A lower bound from overlapping impurity models for a 10-site piece of the triangular lattice in the Hubbard model

The sites, with one orbital each, lie on a triangular grid:

 1   2   3       4
   5   6   7   8   9
                10

The 15 nearest-neighbour bonds are 1–2–3, 5–6–7–8–9–10, 1–5, 2–5, 2–6, 3–6, 3–7, 4–8, 4–9 and 8–10. The Hamiltonian is H = −t Σ hᵢⱼ + U Σ nᵢ↑nᵢ↓, where hᵢⱼ = Σσ (c†ᵢσ cⱼσ + h.c.) hops along a bond. Here t = 1 and U = 1, so energies are in units of t.

We bound E₀, the lowest energy of this finite lattice model with five electrons, by writing H as small impurity models plus free electrons.

Bounds are rounded outwards (lower ones down, upper ones up). Gaps and their percentages come from the printed numbers.

The one-electron levels are −3.243, −2.637, −1.261, 0, 0.257, 0.469, 1.213, 1.527, 1.609 and 2.065, so five free electrons leave an open shell, with one in the orbital at −1.261. The best determinant found gives −12.422 and a Lanczos vector of spin 1/2 over 5400 determinants gives E₀ ≤ −12.474. The difference, 0.052, serves as the correlation energy.

Let P be the spin-summed density matrix of free electrons at a temperature τ. For τ = 0.1, the best of seven tried for single sites, the chemical potential is −1.26 and the occupations, each rounded from its full value, are over 1.99 (×2), 1.00 and under 0.01 (×7). In P, site i is tied to just one other orbital, its bath fᵢ ∝ Σ Pᵢⱼcⱼ over j ≠ i. Since n↑n↓ = 0.5(n − 1)² + 0.5(n − 1), we take from H, for each site, the two-orbital piece 0.5(nᵢ − 1)² − vΣσ(c†ᵢσfᵢσ + h.c.) + a(nᵢ − 1) + b(Σσ f†ᵢσfᵢσ − 1), with fᵢ normalized. What remains has no interaction, and the lowest energies of all the parts add up to a lower bound, although the fᵢ overlap. A piece's lowest energy is taken over all electron numbers. Below, fᵢ is row i of 100P, rounded and without its smallest entries, for the first of the equivalent sites; v, a and b are tuned; and the slack is the piece's mean in the symmetry-averaged trial state less its bound.

sites | fᵢ ∝ | v | a | b | energy ≥ | slack
1 | 45c₅ + 41c₂ + 18c₆ − 12c₇ − 7c₈ + 3c₃ | 0.06 | 0.55 | 0.03 | −0.1009 | 0.026
2 | 51c₅ + 45c₆ + 41c₁ + 31c₃ + 14c₇ − 5c₉ − 4c₄ − 4c₈ − 4c₁₀ | 0.32 | 0.78 | 0.19 | −0.5600 | 0.025
3 | 49c₆ + 44c₇ + 31c₂ + 16c₅ + 8c₈ − 6c₉ − 4c₄ − 4c₁₀ + 3c₁ | 0.17 | 0.66 | 0.09 | −0.2986 | 0.035
4, 10 | 47c₈ + 45c₉ + 35c₁₀ + 10c₇ − 4c₂ − 4c₃ − 4c₆ | 0.38 | 1.15 | 0.18 | −0.8618 | 0.008
5 | 51c₂ + 45c₁ + 32c₆ + 16c₃ − 6c₈ | 0.18 | 0.65 | 0.09 | −0.3084 | 0.036
6 | 49c₃ + 45c₂ + 40c₇ + 32c₅ + 18c₁ + 6c₈ − 5c₉ − 4c₄ − 4c₁₀ | 0.35 | 0.86 | 0.21 | −0.6430 | 0.028
7 | 44c₃ + 40c₆ + 28c₈ + 14c₂ − 12c₁ + 11c₉ + 10c₄ + 10c₁₀ | 0.09 | 0.55 | 0.04 | −0.1394 | 0.036
8 | 59c₉ + 47c₄ + 47c₁₀ + 28c₇ + 8c₃ − 7c₁ − 6c₅ + 6c₆ − 4c₂ | 1.1 | 0.64 | −0.38 | −2.1472 | 0.008
9 | 59c₈ + 45c₄ + 45c₁₀ + 11c₇ − 6c₃ − 5c₂ − 5c₆ | 0.39 | 0.81 | 0.2 | −0.6918 | 0.022

The 10 pieces add up to at least −6.6129. H's one-body matrix less theirs has eigenvalues e = −3.4934, −1.7684, −1.7377, −1.5446, −1.0177, −0.6143, −0.0963, 0.1404, 0.5744 and 0.9276, and the remainder is Σ e(n − 1) over those orbitals, plus (U/2)(5 − 10) = −2.5. With 5 electrons Σ e(n − 1) is at least −3.632, so E₀ ≥ −2.5 − 3.632 − 6.6129 = −12.7449. The 10 pieces' slacks add up to 0.232, which is 86% of the 0.2709 between this and the upper bound.

With P unrounded, τ sets how far the baths reach. A piece can also be a bond with its baths (orthogonalized to it and each other), any one-body terms and tuned shares of U. Each bound is found and verified in about 0.3 s for sites and 2.0 s for bonds, and gaps are shares of the correlation energy.

τ | neighbours' share of Σ Pᵢⱼ², i ≠ j | E₀ ≥ from 10 sites | gap | E₀ ≥ from 15 bonds | gap
0.1 | 91% | −12.735 | 502% | −12.544 | 135%
0.2 | 91% | −12.735 | 502% | −12.545 | 137%
0.3 | 91% | −12.739 | 510% | −12.549 | 144%
0.5 | 93% | −12.752 | 535% | −12.556 | 158%
0.7 | 94% | −12.763 | 556% | −12.560 | 165%
1 | 96% | −12.769 | 567% | −12.565 | 175%
2 | 99% | −12.767 | 563% | −12.582 | 208%

Without baths, the bounds and gaps are −13.020 (1050%) for sites, −12.965 (944%) for bonds, −12.729 (490%) for triples and −12.621 (283%) for connected sets of four. At best, −12.544 ≤ E₀ ≤ −12.474. At other U, the best of those temperatures give:

U | best determinant | E₀ ≤ | τ | E₀ ≥ from sites | gap | τ | E₀ ≥ from bonds | gap
0.5 | −12.7201 | −12.7333 | 0.1 | −12.8726 | 1055% | 0.1 | −12.7606 | 207%
2 | −11.834 | −12.026 | 0.1 | −12.484 | 239% | 0.1 | −12.197 | 89%
4 | −10.686 | −11.356 | 0.1 | −12.104 | 112% | 0.7 | −11.702 | 52%
8 | −8.744 | −10.559 | 2 | −11.687 | 62% | 1 | −11.158 | 33%